Choosing N-representability conditions beyond P, Q and G: 4 electrons in 5 orbitals of the cation C[C+]=C=O with its C1–C2 bond stretched to 1.60 Å

The cation C₃H₃O⁺ (SMILES C[C+]=C=O, with its heavy atoms numbered from the left), with its C1–C2 bond stretched from 1.38 to 1.60 Å. Bond lengths in Å: C1–H5, C1–H6 1.11. We keep 4 electrons in 5 localized RHF/cc-pVDZ orbitals, and freeze the other 24. Filled in the mean field: 1 = σ(C1–H5), 2 = σ(C1–H6). Empty: 3 = σ*(C1–C2), 4 = σ*(C1–H5), 5 = σ*(C1–H6).

H = Σ h_pq E_pq + ½ Σ (pq|rs)(E_pq E_rs − δ_qr E_ps), where E_pq = a_p†a_q + b_p†b_q, and a and b annihilate up and down electrons. Our bounds are for this finite model, defined by these rounded integrals, with h_pq = h_qp, (pq|rs) = (qp|rs) = (rs|pq) and all others zero. Repulsion integrals under 8 were replaced by their mean field. All energies are in millihartree.
h11 = −2404, h22 = −2410, h33 = −1531, h44 = −1543, h55 = −1539, h12 = −151, h13 = 21, h14 = −170, h15 = −62, h23 = 27, h24 = −61, h25 = −171, h34 = 11, h35 = 17, h45 = −3
(11|11) = 682, (11|22) = 414, (11|33) = 455, (11|44) = 625, (11|55) = 409, (22|22) = 699, (22|33) = 453, (22|44) = 411, (22|55) = 632, (33|33) = 636, (33|44) = 443, (33|55) = 445, (44|44) = 630, (44|55) = 405, (55|55) = 628
(12|12) = 17, (13|13) = 27, (14|14) = 150, (15|15) = 19, (23|23) = 27, (24|24) = 19, (25|25) = 152, (34|34) = 24, (35|35) = 25, (45|45) = 18
(11|12) = 20, (11|13) = 8, (11|15) = 9, (11|23) = −14, (11|24) = 26, (11|25) = 93, (11|34) = 10, (11|35) = −26, (22|12) = 21, (22|13) = −15, (22|14) = 93, (22|15) = 27, (22|24) = 10, (22|34) = −27, (22|35) = 10, (33|13) = 22, (33|14) = 111, (33|23) = 22, (33|25) = 112, (33|45) = −18, (44|12) = 13, (44|14) = −21, (44|23) = −8, (44|24) = 20, (44|25) = 94, (44|35) = −20, (55|12) = 14, (55|13) = −8, (55|14) = 93, (55|15) = 20, (55|25) = −17, (55|34) = −20
(12|15) = 16, (12|24) = 16, (12|45) = 14, (13|14) = 8, (13|34) = 22, (14|25) = 40, (15|24) = 14, (15|45) = 16, (23|24) = −8, (23|25) = 8, (23|35) = 22, (24|45) = 16

How cheaply can we bound the energy E of the lowest singlet to within 0.15? The variational 2-RDM (two-electron reduced density matrix) lower bound, or bootstrap, is a semidefinite program. Its unknowns are the one- and two-body moments (expectation values), and it minimizes ⟨H⟩ under conditions that the true state meets. The moments that it finds, the minimizer, need not be those of any state. They can be taken real, and averaged over spin rotations. We start with the sum rules ⟨N⟩ = 4, ⟨E_pq N⟩ = 4⟨E_pq⟩ and ⟨S²⟩ = 0, and with ⟨O†O⟩ ≥ 0 for every O that removes two electrons (the P condition), adds two (Q) or moves one (G). At each step we try further conditions, going on to larger ones, up to a limit, if none gains much. We shortlist them by their results, and from that list keep the cheapest that meets the target, or else the cheapest that gains at least nine tenths as much as the best.

For orbital 1, say, α1 = a1†a1, β1 = b1†b1, α1′ = 1 − α1, n1 = E11, m1 = 2 − n1, S1 is its spin, and z1, s1 and d1 project on zero, single and double occupation. A configuration lists the number of electrons in each orbital. The upper bound comes from a trial state, here the lowest singlet eigenvector, at −6656.116. Its main configurations, with their weights rounded down, are 22000 98.1%, 20002 0.81%, 02020 0.79%, 11011 0.12%. Numbers are computed in floating point unless they are called proved. Proved bounds are rounded outwards. Unproved energies and gains can be off by 1 in their last digit, as we round them so that they add up. Working uses the printed numbers, an expectation value given without working uses the unrounded moments, and a 0 may be a small number rounded.

Step 1. P, Q and G give −6657.336, which leaves a gap of 1.220. We show a few of the moments, rounded, in units of 10⁻⁵. We mostly pick ones that differ a lot from the trial state's, or that a test below depends on.
moment | meaning | trial state | minimizer
z1 | σ(C1–H5) empty | 835 | 908
m1m2 | holes in σ(C1–H5) times holes in σ(C1–H6) | 174 | 498
m1n4 | holes in σ(C1–H5) times electrons in σ*(C1–H5) | 3358 | 3589
m1n5 | holes in σ(C1–H5) times electrons in σ*(C1–H6) | 196 | 440
n4n5 | electrons in σ*(C1–H5) times electrons in σ*(C1–H6) | 160 | 395
S1·S5 | spin correlation of σ(C1–H5) and σ*(C1–H6) | 30 | 44
E41² | a pair from σ(C1–H5) to σ*(C1–H5) | −17784 | −18353
Against the trial state, the minimizer changes the terms of H that move no electrons by +1.36. Among the others, it saves most on moving a pair from σ(C1–H5) to σ*(C1–H5) (−0.85), then a pair from σ(C1–H6) to σ*(C1–H6) (−0.83).
With K = n3 + n4 + n5 electrons excited, ⟨K(K − 1)⟩/⟨K⟩ would be 1 for double excitations alone. It is 1.02 in the trial state and 1.21 in the minimizer, whose excitations come in larger bunches.

Erdahl's T1 condition is ⟨O†O + OO†⟩ ≥ 0 for any sum O of products of three annihilators. The three-body terms cancel. T2 is like T1, but for products of a creator followed by two annihilators. The negative eigenvalues of the whole T1 matrix, over spin orbitals, add up to −897 in those units, with most weight on products of the orbitals 125 (14%), 145 (13%), 124 (12%) and 245 (12%). Those of T2 add up to −6235, led by 2†14 (6%), 4†25 (6%), 1†25 (6%) and 5†14 (6%).

To find the numbered tests, we scan thousands of simple inequalities at the minimizer, and pick a few that it breaks, favouring short ones with a large estimated gain. For contrast, we sometimes add one that it meets.

(1) This tests the amplitude for moving two electrons from σ(C1–H6) and σ*(C1–H5) to σ(C1–H5) and σ*(C1–H6) with the T2 operators u = E54a1, v = E21a1 and w = E45a1, writing (u,v) for ⟨u†v + vu†⟩.
(u,u) = ⟨n4 − ½ m1n4 + ½ m1n5 − ½ n4n5 − 2 S4·S5⟩ = 1834 − ½(3589) + ½(440) − ½(395) − 2(−60) = 182
(v,v) = ⟨½ m2 + z1 − ½ m1m2⟩ = ½(1957) + 908 − ½(498) = 1637.5
(w,w) = ⟨n5 + ½ m1n4 − ½ m1n5 − ½ n4n5 − 2 S4·S5⟩ = 1883 + ½(3589) − ½(440) − ½(395) − 2(−60) = 3380
(u,v) = ⟨½ E12E54⟩ = ½(−1374) = −687
(u,w) = ⟨E54²⟩ = 432
(v,w) = ⟨½ E21E54⟩ = ½(−69) = −34.5
For O = 7u + 3v − w, (O,O) = 49(182) + 9(1637.5) + 3380 + 42(−687) − 14(432) − 6(−34.5) = −7659.5, which is impossible. The trial state gives 2810.

(2) This tests the amplitude for moving two electrons from σ(C1–H6) and σ*(C1–H5) to σ(C1–H5) and σ*(C1–H6) with the T1 operators u = b1a2a5, v = a1b1a4 and w = a2b2a4.
(u,u) = ⟨β1α2α5 + β1′α2′α5′⟩ = ⟨½ n5 + ¼ m1m2 − ¼ m1n5 − ¼ m2n5 − ⅓ S1·S2 − ⅓ S1·S5 + ⅓ S2·S5⟩ = ½(1883) + ¼(498) − ¼(440) − ¼(3690) − ⅓(−64) − ⅓(44) + ⅓(−43) ≈ 25.8
(v,v) = ⟨α1β1α4 + α1′β1′α4′⟩ = ⟨½ n4 + z1 − ½ m1n4⟩ = ½(1834) + 908 − ½(3589) = 30.5
(w,w) = ⟨α2β2α4 + α2′β2′α4′⟩ = ⟨½ n4 + z2 − ½ m2n4⟩ = ½(1834) + 932 − ½(439) = 1629.5
(u,v) = ⟨−a2†a5†a4a1⟩ = ⟨−⅙ E21E54 + ⅙ E51E24⟩ = −⅙(−69) + ⅙(−39) = 5
(u,w) = ⟨−a5†b1†b2a4⟩ = ⟨−⅓ E12E54 − ⅙ E52E14⟩ = −⅓(−1374) − ⅙(1062) = 281
(v,w) = ⟨a2†b2†b1a1⟩ = ⟨½ E21²⟩ = ½(477) = 238.5
For O = 4u + 3v − w, (O,O) = 16(25.8) + 9(30.5) + 1629.5 + 24(5) − 8(281) − 6(238.5) ≈ −1242, which is impossible. The trial state gives 430. Mixing in 1242/1672 ≈ 74% of the trial state would repair it, so alone it can close at most that much of the gap.

(3) The spin of σ*(C1–H6) can couple to σ(C1–H5) only while that holds one electron, and S1·S5 is −¾ in a singlet and ¼ in a triplet. So S1·S5 ≤ ¼ s1.
⟨¼ s1 − S1·S5⟩ = ¼(84) − 44 = −23, which is impossible. The trial state gives 5.4.

T2′ extends T2 by letting each of its two squares add its own single annihilators, on any of the same orbitals, to O. Braces limit O to some orbitals. Three sets in braces give the orbitals for each of O's three factors. Doublet or quartet limits O to that spin. We can ask that a few orbitals have a positive reduced density matrix, with only the electron numbers and spins that the other orbitals can complete. Its higher moments are new unknowns, shared with any other condition on those orbitals.
A condition's cost is its number of Lagrange multipliers: one for an equation or inequality, and r(r + 1)/2 for each spin block with r rows, which makes 1000 for P, Q and G. Its least eigenvalue is that of its matrix at the current minimizer, in the moments' units, with a row for each distinct product of operators. Its gain is the rise in the bound when we add it and solve again. A density matrix has a row for each allowed state. Higher moments are chosen to make the least eigenvalue as large as possible, even where kept conditions share them.
To search for good orbitals for a type of condition, we estimate the gains of many choices, solve with up to three of the most promising, and list the best. Other candidates may just take the orbitals of a numbered test. In all we solve with 15 conditions, and list 8.
condition | cost | least eigenvalue | gain
(2) alone | 1 | – | 0.252
(3) for every choice of orbitals | 20 | – | 0.036
T2′ on {1,5}†{5}{1,5} | 58 | −46 | 0.021
density matrix of {1,4,5} | 91 | −5.6 | 0.324
(2) for every choice of orbitals | 120 | – | 0.294
T2 on {2,4,5}†{1}{1,4,5} | 141 | −78 | 0.420
quartet T2 on {2,4,5}†{1,2,5}{2,4,5} | 171 | −86 | 0.752
T1 on {1,2,4,5} | 220 | −81 | 0.557
We keep quartet T2 on {2,4,5}†{1,2,5}{2,4,5}, and the gap falls to 0.468.

Step 2.
moment | meaning | trial state | minimizer
z1 | σ(C1–H5) empty | 835 | 860
m1m2 | holes in σ(C1–H5) times holes in σ(C1–H6) | 174 | 373
m1n4 | holes in σ(C1–H5) times electrons in σ*(C1–H5) | 3358 | 3434
m2n3 | holes in σ(C1–H6) times electrons in σ*(C1–C2) | 111 | 239
E51E42 | electrons from σ(C1–H5) to σ*(C1–H6) and from σ(C1–H6) to σ*(C1–H5) | −785 | −1671

The negative eigenvalues of T1 add up to −390, led by 144 (12%), 145 (12%), 225 (10%) and 223 (10%). Those of T2 add up to −3155, led by 2†14 (6%), 1†15 (5%), 1†12 (5%) and 1†14 (4%).

(4) X = m2 − n5, or 2 less the electrons in σ(C1–H6) and σ*(C1–H6), takes integer values, so X² ≥ X.
⟨X⟩ = ⟨m2 − n5⟩ = 1949 − 1851 = 98
⟨X²⟩ = ⟨m2 + n5 + 2 z2 + 2 d5 − 2 m2n5⟩ = 1949 + 1851 + 2(891) + 2(845) − 2(3568) = 136
⟨½X(X − 1)⟩ = ½(136) − ½(98) = 19, so it holds. The trial state gives 53.

(5) The spin of σ(C1–H5) can't pair fully with σ(C1–H6) and σ*(C1–H5) at once. They have spin j ≤ 1, and its product with a spin ½ is at least −(j + 1)/2. So S1·(S2 + S4) ≥ −s1.
⟨s1 + S1·S2 + S1·S4⟩ = 132 + (−103) + (−44) = −15, which is impossible. The trial state gives 6.3. So alone it can close at most 15/21.3 ≈ 70% of the gap.

(6) This tests the amplitude for moving a pair from σ*(C1–C2) to σ*(C1–H5) with the T1 operators u = a1a4b4, v = a1a3b3 and w = a1a5b5.
(u,u) = ⟨α1α4β4 + α1′α4′β4′⟩ = ⟨½ m1 + d4 − ½ m1n4⟩ = ½(1853) + 813 − ½(3434) = 22.5
(v,v) = ⟨α1α3β3 + α1′α3′β3′⟩ = ⟨½ m1 + d3 − ½ m1n3⟩ = ½(1853) + 59 − ½(222) = 874.5
(w,w) = ⟨α1α5β5 + α1′α5′β5′⟩ = ⟨½ m1 + d5 − ½ m1n5⟩ = ½(1853) + 845 − ½(291) = 1626
(u,v) = ⟨a4†b4†b3a3⟩ = ⟨½ E43²⟩ = ½(339) = 169.5
(u,w) = ⟨a5†b5†b4a4⟩ = ⟨½ E54²⟩ = ½(216) = 108
(v,w) = ⟨a5†b5†b3a3⟩ = ⟨½ E53²⟩ = ½(315) = 157.5
For O = 18u − 3v − w, (O,O) = 324(22.5) + 9(874.5) + 1626 − 108(169.5) − 36(108) + 6(157.5) = −4462.5, which is impossible. The trial state gives 3036. So alone it can close at most 4462.5/7498.5 ≈ 60% of the gap.

We solve with 29 conditions, and list 12. From a long list like this one we also drop some at random, but never the best of all.
condition | cost | least eigenvalue | gain
(6) alone | 1 | – | 0.034
(5) alone | 1 | – | 0.013
(4) for every choice of orbitals | 10 | – | 0.000
(5) for every choice of orbitals | 30 | – | 0.013
quartet T2 on {1,3,4}†{1,5}{2,5} | 45 | −15 | 0.050
T2 on {1,5}†{2}{1,5} | 46 | −17 | 0.030
density matrix of {1,2,4} | 91 | −1.6 | 0.071
T1 on {1,2,3,4} | 220 | −24 | 0.084
T1 on {1,2,4,5} | 220 | −6.8 | 0.004
T2 on {1,2}†{1,2}{3,4,5} | 378 | −29 | 0.074
T1 on {1,2}{1,3,4,5}{1,3,4,5} | 451 | −26 | 0.185
T2′ on {1,3,4}†{1,5}{2,5} | 541 | −29 | 0.081
The last addition has cut the gain of T1 on {1,2,4,5} from 0.557 to 0.004. We keep T1 on {1,2}{1,3,4,5}{1,3,4,5}, and the gap falls to 0.283.

Step 3. The unit is now 10⁻⁴.
moment | meaning | trial state | minimizer
z1 | σ(C1–H5) empty | 84 | 85
m1m2 | holes in σ(C1–H5) times holes in σ(C1–H6) | 17 | 27
m1n3 | holes in σ(C1–H5) times electrons in σ*(C1–C2) | 10 | 19
S1·S5 | spin correlation of σ(C1–H5) and σ*(C1–H6) | 3 | 4
E51E42 | electrons from σ(C1–H5) to σ*(C1–H6) and from σ(C1–H6) to σ*(C1–H5) | −79 | −93

The negative eigenvalues of T1 add up to −16, led by 113 (17%), 225 (15%), 223 (13%) and 114 (9%). Those of T2 add up to −186, led by 5†13 (6%), 3†45 (5%), 4†13 (5%) and 5†25 (5%).

(7) W = 3 S1·S2 − 5 S1·S5 vanishes unless σ(C1–H5) has an unpaired electron. If only orbital 2 has one too, W ≥ −9/4, and if only 5 has, W ≥ −5/4. If both have, W is −½ in the quartet and −3 or 4 in the doublets. So W ≥ −3 s1.
⟨3 s1 + 3 S1·S2 − 5 S1·S5⟩ = −3, which is impossible. The trial state gives 2.1. So alone it can close at most 3/5.1 ≈ 59% of the gap.

We solve with 15 conditions, and list 7.
condition | cost | least eigenvalue | gain
(7) alone | 1 | – | 0.004
T2′ on {1,5} | 81 | −0.44 | 0.001
density matrix of {2,3,4} | 91 | −0.14 | 0.039
T2′ on {5}†{1,2}{4,5} | 146 | −0.33 | 0.002
T1 on {1,2,3,4} | 220 | −1.1 | 0.016
T2 on {3,4,5}†{1,2}{4,5} | 378 | −1.4 | 0.066
quartet T2 on {1,4,5}†{1,3,4,5}{2,3,4,5} | 465 | −1.4 | 0.136
We keep quartet T2 on {1,4,5}†{1,3,4,5}{2,3,4,5}, and the gap falls to 0.147.

These three additions cost 1087, and meet the target. Leaving out each addition in turn would lose 0.018, 0.076 and 0.136. For comparison, P, Q and G would leave 0.102 with all of T1 at a cost of 875, or 0.003 with all of T2′ at a cost of 10455.

For the conditions that we kept, the Lagrange multipliers write H as a constant plus terms with nonnegative expectation values (a sum-of-squares certificate, too long to print). Rounding them and the trial state, checking in exact arithmetic and rounding the result outwards proves −6656.264 ≤ E ≤ −6656.116.
Evaluating the certificate in the trial state shows where the remaining gap is, rounded so as to add up: 0.019 in P, 0.014 in Q, 0.054 in G, 0.011 in quartet T2 on {2,4,5}†{1,2,5}{2,4,5}, 0.026 in T1 on {1,2}{1,3,4,5}{1,3,4,5} and 0.023 in quartet T2 on {1,4,5}†{1,3,4,5}{2,3,4,5}.